A sum of squares for an Anderson impurity model on a star with five arms

The operator cᵢσ removes an electron of spin σ, with nᵢσ = c†ᵢσcᵢσ and nᵢ = nᵢ↑ + nᵢ↓. Summing over both spins, over all sites and over the bonds 1–2, 1–3, 1–4, 1–5, 1–6, H = −Σ t(c†ᵢσcⱼσ + h.c.) + Σ U nᵢ↑nᵢ↓ + Σ ε nᵢ. There are N particles. Enclose the lowest eigenvalue E₀ for
  (a) t = 2; U = 8 on site 1 and 0 elsewhere; ε = −3 on site 1 and 0 elsewhere; N = 6
  (b) t = 1; U = 4 on site 1 and 0 elsewhere; ε = −4 on site 1 and 0 elsewhere; N = 2

Bounds are rounded outwards (lower ones down, upper ones up). Unless stated otherwise, percentages come from the rounded numbers as printed.

(a) The aim is to write the energy as a constant plus squares A†A, whose means cannot be negative. H is unchanged by complex conjugation, ↑ ↔ ↓ and the site permutations (2 3 4 5 6) and (2 3). Average the ground state over the group that these generate, and write ≃ between operators that then have equal means. Then H ≃ −6n₁↑ − 40c†₁↑c₂↑ + 8n₁↑n₁↓. Take
  A₁ = 2c₁↑ − c₂↑ − c₃↑ − c₄↑ − c₅↑ − c₆↑ + n₁↓c₁↑
    A₁†A₁ = 4n₁↑ + n₂↑ + n₃↑ + n₄↑ + n₅↑ + n₆↑ + 5n₁↑n₁↓ − (2c†₁↑c₂↑ + 2c†₁↑c₃↑ + 2c†₁↑c₄↑ + 2c†₁↑c₅↑ + 2c†₁↑c₆↑ − c†₂↑c₃↑ − c†₂↑c₄↑ − c†₂↑c₅↑ − c†₂↑c₆↑ − c†₃↑c₄↑ − c†₃↑c₅↑ − c†₃↑c₆↑ − c†₄↑c₅↑ − c†₄↑c₆↑ − c†₅↑c₆↑ + n₁↓c†₁↑c₂↑ + n₁↓c†₁↑c₃↑ + n₁↓c†₁↑c₄↑ + n₁↓c†₁↑c₅↑ + n₁↓c†₁↑c₆↑ + h.c.) ≃ 4n₁↑ + 5n₂↑ − 20c†₁↑c₂↑ + 20c†₂↑c₃↑ + 5n₁↑n₁↓ − 10n₁↑c†₁↓c₂↓
  A₂ = 5c†₁↑ + 2c†₂↑ + 2c†₃↑ + 2c†₄↑ + 2c†₅↑ + 2c†₆↑ − 2n₁↓c†₁↑
    A₂†A₂ = 45 − 25n₁↑ − 16n₁↓ − 4n₂↑ − 4n₃↑ − 4n₄↑ − 4n₅↑ − 4n₆↑ + 16n₁↑n₁↓ − (10c†₁↑c₂↑ + 10c†₁↑c₃↑ + 10c†₁↑c₄↑ + 10c†₁↑c₅↑ + 10c†₁↑c₆↑ + 4c†₂↑c₃↑ + 4c†₂↑c₄↑ + 4c†₂↑c₅↑ + 4c†₂↑c₆↑ + 4c†₃↑c₄↑ + 4c†₃↑c₅↑ + 4c†₃↑c₆↑ + 4c†₄↑c₅↑ + 4c†₄↑c₆↑ + 4c†₅↑c₆↑ − 4n₁↓c†₁↑c₂↑ − 4n₁↓c†₁↑c₃↑ − 4n₁↓c†₁↑c₄↑ − 4n₁↓c†₁↑c₅↑ − 4n₁↓c†₁↑c₆↑ + h.c.) ≃ 45 − 41n₁↑ − 20n₂↑ − 100c†₁↑c₂↑ − 80c†₂↑c₃↑ + 16n₁↑n₁↓ + 40n₁↑c†₁↓c₂↓
Let W = 8A₁†A₁ + 2A₂†A₂, and compare it with the energy term by term:
operator | coefficient in W | in 9H
c†₁↑c₂↑ | 8·(−20) + 2·(−100) = −360 | −360
n₁↑n₁↓ | 8·5 + 2·16 = 72 | 72
n₁↑ | 8·4 + 2·(−41) = −50 | −54
n₂↑ | 8·5 + 2·(−20) = 0 | 0
c†₂↑c₃↑ | 8·20 + 2·(−80) = 0 | 0
n₁↑c†₁↓c₂↓ | 8·(−10) + 2·40 = 0 | 0
1 | 2·45 = 90 | 0
So 9H ≃ W − 90 − 4n₁↑. As ⟨W⟩ ≥ 0 and products of n's have means in [0, 1] and the other terms in [−½, ½], E₀ ≥ (−90 − 4)/9 = −94/9 ≥ −10.4445.

For an upper bound, fill the orthogonal orbitals (−2, −1, 2, −2, −1, −2), (2, 1, 3, 0, 1, 0) and (0, 1, 0, 0, −1, 0) with both spins. Then γᵢⱼ = ⟨c†ᵢcⱼ⟩ for one spin is the sum of vᵢvⱼ/|v|² over the orbitals v, so γ₁₁ = 22/45, γ₂₂ = γ₅₅ = 28/45, γ₃₃ = 37/45, γ₄₄ = γ₆₆ = γ₁₄ = γ₁₆ = 2/9, γ₁₂ = γ₁₅ = 11/45, γ₁₃ = 8/45. By Wick's theorem, ⟨nᵢnⱼ⟩ = γᵢᵢγⱼⱼ − γᵢⱼ², without the last term for opposite spins, so ⟨n₁↑n₁↓⟩ = 484/2025. This gives −16·(11/45) − 8·(8/45) − 16·(2/9) = −80/9 from the hopping, 8·(484/2025) = 3872/2025 from the interaction and −6·(22/45) = −44/15 from the site terms. So ⟨H⟩ ≤ −9.9101.

Hence −10.4445 ≤ E₀ ≤ −9.9101, a gap of 6.0% of the energy that the trial state gains by hopping (8.889). Numerically (uncertified) E₀ ≈ −10.2002, so the upper bound has 54% of the slack.

(b) Average as before. Then H ≃ −8n₁↑ − 20c†₁↑c₂↑ + 4n₁↑n₁↓. Take
  A₁ = 4c₁↑ − 11c₄↑ − 4c₆↑ + 2n₁↓c₁↑
    A₁†A₁ = 16n₁↑ + 121n₄↑ + 16n₆↑ + 20n₁↑n₁↓ − (44c†₁↑c₄↑ + 16c†₁↑c₆↑ − 44c†₄↑c₆↑ + 22n₁↓c†₁↑c₄↑ + 8n₁↓c†₁↑c₆↑ + h.c.) ≃ 16n₁↑ + 137n₂↑ − 120c†₁↑c₂↑ + 88c†₂↑c₃↑ + 20n₁↑n₁↓ − 60n₁↑c†₁↓c₂↓
  A₂ = 12c†₁↑ + 3c†₂↑ + 3c†₃↑ + 3c†₄↑ + 3c†₅↑ + 3c†₆↑ − 4n₁↓c†₁↑
    A₂†A₂ = 189 − 144n₁↑ − 80n₁↓ − 9n₂↑ − 9n₃↑ − 9n₄↑ − 9n₅↑ − 9n₆↑ + 80n₁↑n₁↓ − (36c†₁↑c₂↑ + 36c†₁↑c₃↑ + 36c†₁↑c₄↑ + 36c†₁↑c₅↑ + 36c†₁↑c₆↑ + 9c†₂↑c₃↑ + 9c†₂↑c₄↑ + 9c†₂↑c₅↑ + 9c†₂↑c₆↑ + 9c†₃↑c₄↑ + 9c†₃↑c₅↑ + 9c†₃↑c₆↑ + 9c†₄↑c₅↑ + 9c†₄↑c₆↑ + 9c†₅↑c₆↑ − 12n₁↓c†₁↑c₂↑ − 12n₁↓c†₁↑c₃↑ − 12n₁↓c†₁↑c₄↑ − 12n₁↓c†₁↑c₅↑ − 12n₁↓c†₁↑c₆↑ + h.c.) ≃ 189 − 224n₁↑ − 45n₂↑ − 360c†₁↑c₂↑ − 180c†₂↑c₃↑ + 80n₁↑n₁↓ + 120n₁↑c†₁↓c₂↓
  (Σn − 2) ≃ −2 + 2n₁↑ + 10n₂↑, whose mean is 0
Let W = 2A₁†A₁ + A₂†A₂ − 24(Σn − 2):
operator | in W | in 30H
c†₁↑c₂↑ | 2·(−120) − 360 = −600 | −600
n₁↑n₁↓ | 2·20 + 80 = 120 | 120
n₁↑ | 2·16 − 224 − 24·2 = −240 | −240
n₂↑ | 2·137 − 45 − 24·10 = −11 | 0
c†₂↑c₃↑ | 2·88 − 180 = −4 | 0
n₁↑c†₁↓c₂↓ | 2·(−60) + 120 = 0 | 0
1 | 189 − 24·(−2) = 237 | 0
So 30H ≃ W − 237 + 11n₂↑ + 4c†₂↑c₃↑. Thus E₀ ≥ (−237 − 2)/30 = −239/30 ≥ −7.9667.

For an upper bound, fill the orbital (3, 1, 1, 1, 1, 1) with both spins. Then γ₁₁ = 9/14, γ₂₂ = γ₃₃ = γ₄₄ = γ₅₅ = γ₆₆ = 1/14, γ₁₂ = γ₁₃ = γ₁₄ = γ₁₅ = γ₁₆ = 3/14. By Wick's theorem, ⟨n₁↑n₁↓⟩ = 81/196. This gives −20·(3/14) = −30/7 from the hopping, 4·(81/196) = 81/49 from the interaction and −8·(9/14) = −36/7 from the site terms. So ⟨H⟩ = −381/49 ≤ −7.7755.

Hence −7.9667 ≤ E₀ ≤ −7.7755, a gap of 4.5% of the energy that the trial state gains by hopping (4.286). Numerically E₀ ≈ −7.8616, so the lower bound has 55% of the slack. Of the unrounded lower bound's slack in the ground state, in shares rounded to add up, the squares in turn hold 2%, under 1%, and the leftover terms 98%.